Cutting a C₂₀H₁₆ anion with three hexagons into fragments: lower bounds in the extended Hubbard model

The neutral parent is C₂₀H₁₆, with the SMILES C=CC(=Cc1ccc2ccccc2c1)c1ccccc1. Its 20 carbons, numbered in that order, have one π orbital each, and the 22 bonds are 1–2–…–14, 15–16–17–18–19–20, 3–15, 5–14, 8–13 and 15–20. The Hamiltonian is H = −t Σ hᵢⱼ + U Σ nᵢ↑nᵢ↓ + V Σ (nᵢ − 1)(nⱼ − 1), where hᵢⱼ = Σσ (c†ᵢσ cⱼσ + h.c.) hops along a bond. Here t = 1, U = 12 and V = 1.5 on the bonds, so energies are in units of t.

We bound E₀, the lowest energy of this finite lattice model with 21 π electrons, using interacting pieces of at most six atoms.

Bounds are rounded outwards (lower ones down, upper ones up). Gaps and percentages come from the printed numbers.

From above, the best determinant found gives 6.751 and a matrix-product state of bond dimension 300 gives E₀ ≤ 4.566, with a hopping energy of −12.2. For a lower bound, put xᵢ = nᵢ − 1 and qᵢ = xᵢ²/2. Since Σxᵢ = 1, the on-site terms equal 12Σqᵢ + 6, and any multiple μ(Σxᵢ − 1) can be subtracted. If H is cut into pieces, E₀ is at least the sum of their lowest eigenvalues, each taken over all electron numbers N and spins S (Anderson's bound).

Start with the bonds. Each term is shared equally among those of the 22 pieces that contain it. Here μ = 5.4, which leaves a constant of 11.4. Like pieces share a row.

piece | how many | N, S | energy ≥
−h₁₂ + 12q₁ + 6q₂ − 5.4x₁ − 2.7x₂ + 1.5x₁x₂ | 1 | 3, 1/2 | −0.562
−h₂₃ + 6q₂ + 4q₃ − 2.7x₂ − 1.8x₃ + 1.5x₂x₃ | 11 | 2, 0 | −0.940
−h₃,₁₅ + 4(q₃ + q₁₅) − 1.8(x₃ + x₁₅) + 1.5x₃x₁₅ | 2 | 2, 0 | −1.109
−h₆₇ + 6(q₆ + q₇) − 2.7(x₆ + x₇) + 1.5x₆x₇ | 8 | 2, 0 | −0.761

So E₀ ≥ 11.4 − 0.562 − 11×0.940 − 2×1.109 − 8×0.761 = −7.808. The pieces' ground states disagree: ⟨q₂⟩ is 0.093 in {2, 3} but 0.287 in {1, 2} (the symmetry-averaged trial state has 0.039). Moving a little of a term to the piece where it contributes the higher energy raises the sum.

The next table tunes the shares, then adds a free-electron piece that spans the whole graph (its minimum is −Σ|one-electron levels|), and then lets overlapping pieces trade terms Sᵢ·Sⱼ, xᵢxⱼ and longer hops that cancel in the sum. Each entry has its own tuned μ. A piece that lies inside a larger one is dropped. A linking piece is a bond that those rings miss, with its neighbours if that makes at most six.

pieces | how many | atoms in each | equal | tuned | free piece | trades | gap/hopping energy | seconds
bonds | 22 | 2 | −7.78 | −7.58 | −6.06 | −6.06 | 87% | 5.6
stars (an atom and its neighbours) | 19 | 3–4 | 0.42 | 1.84 | 1.84 | 1.88 | 22% | 12
connected triples | 29 | 3 | −0.69 | 0.50 | 0.50 | 0.52 | 33% | 16
hexagons with linking pieces | 7 | 5–6 | 2.10 | 3.22 | 3.22 | 3.29 | 10% | 46
connected sets of four | 43 | 4 | 0.01 | 2.30 | 2.30 | 2.45 | 17% | 130
bonds with all their neighbours | 21 | 4–6 | 1.07 | 2.80 | 2.80 | 2.93 | 13% | 68

For the hexagons with linking pieces, the three steps remove 45%, 0% and 3% of the equal shares' gap.

Here is a whole certificate on the hexagons with linking pieces, with the shares from the column “tuned” rounded. Here μ = 4.3, which leaves a constant of 10.3. One piece is left with no terms. A piece's slack is its mean in the trial state less its bound.

piece | copies | N, S | energy ≥ | slack
−h₁₂ − 0.8h₂₃ − 0.4(h₃₄ + h₃,₁₅) + 12q₁ + 11q₂ + 6.2q₃ + 2.1q₄ + 2.2q₁₅ − 4.3x₁ − 3.9x₂ − 2.1x₃ − 0.8(x₄ + x₁₅) + 1.5x₁x₂ + 0.9x₂x₃ + 0.7x₃x₄ + 0.8x₃x₁₅ | 1 | 5, 1/2 | −0.824 | 0.141
−0.2h₂₃ − 0.3(h₃₄ + h₁₅,₁₆ + h₁₅,₂₀) − 0.6h₃,₁₅ + q₂ + 4.4q₃ + 1.4q₄ + 4.7q₁₅ + 1.5(q₁₆ + q₂₀) − 0.4x₂ − 1.6x₃ − 0.5x₄ − 1.4x₁₅ − 0.6(x₁₆ + x₂₀) + 0.6x₂x₃ + 0.4x₃x₄ + 0.7x₃x₁₅ + 0.1(x₁₅x₁₆ + x₁₅x₂₀) | 1 | 7, 1/2 | −0.605 | 0.187
−0.3h₃₄ − h₄₅ − 0.6h₅₆ − 0.4h₅,₁₄ + 1.4q₃ + 8.5q₄ + 8q₅ + 2.9q₆ + 1.5q₁₄ − 0.6x₃ − 3x₄ − 2.8x₅ − x₆ − 0.5x₁₄ + 0.4x₃x₄ + 1.5x₄x₅ + 0.1x₅x₆ + 0.3x₅x₁₄ | 1 | 6, 1 | −0.808 | 0.233
−0.4h₅₆ − 0.6h₅,₁₄ − (h₆₇ + h₇₈ + h₁₃,₁₄) − 0.5h₈,₁₃ + 4q₅ + 9.1q₆ + 12q₇ + 6q₈ + 6.2q₁₃ + 10.5q₁₄ − 1.5x₅ − 3.3x₆ − 4.3x₇ − 2x₈ − 2.1x₁₃ − 3.8x₁₄ + 1.4x₅x₆ + 1.2x₅x₁₄ + 1.5(x₆x₇ + x₇x₈ + x₁₃x₁₄) + 0.6x₈x₁₃ | 1 | 6, 0 | −1.581 | 0.411
−(h₈₉ + h₉,₁₀ + h₁₀,₁₁ + h₁₁,₁₂ + h₁₂,₁₃) − 0.5h₈,₁₃ + 6q₈ + 12(q₉ + q₁₀ + q₁₁ + q₁₂) + 5.8q₁₃ − 2.3x₈ − 4.3(x₉ + x₁₀ + x₁₁ + x₁₂) − 2.2x₁₃ + 1.5(x₈x₉ + x₉x₁₀ + x₁₀x₁₁ + x₁₁x₁₂ + x₁₂x₁₃) + 0.9x₈x₁₃ | 1 | 6, 0 | −1.772 | 0.342
−0.7(h₁₅,₁₆ + h₁₅,₂₀) − (h₁₆,₁₇ + h₁₇,₁₈ + h₁₈,₁₉ + h₁₉,₂₀) + 5.1q₁₅ + 10.5(q₁₆ + q₂₀) + 12(q₁₇ + q₁₈ + q₁₉) − 2.1x₁₅ − 3.7(x₁₆ + x₂₀) − 4.3(x₁₇ + x₁₈ + x₁₉) + 1.4(x₁₅x₁₆ + x₁₅x₂₀) + 1.5(x₁₆x₁₇ + x₁₇x₁₈ + x₁₈x₁₉ + x₁₉x₂₀) | 1 | 7, 1/2 | −1.551 | 0.092

So E₀ ≥ 10.3 − 0.824 − 0.605 − 0.808 − 1.581 − 1.772 − 1.551 = 3.159. The slacks add up to 1.406, which is this certificate's gap up to rounding, and 29% of that lies in the piece on {5, 6, 7, 8, 13, 14}. The best entry in the table of all the cuts gives 3.29 ≤ E₀ ≤ 4.566.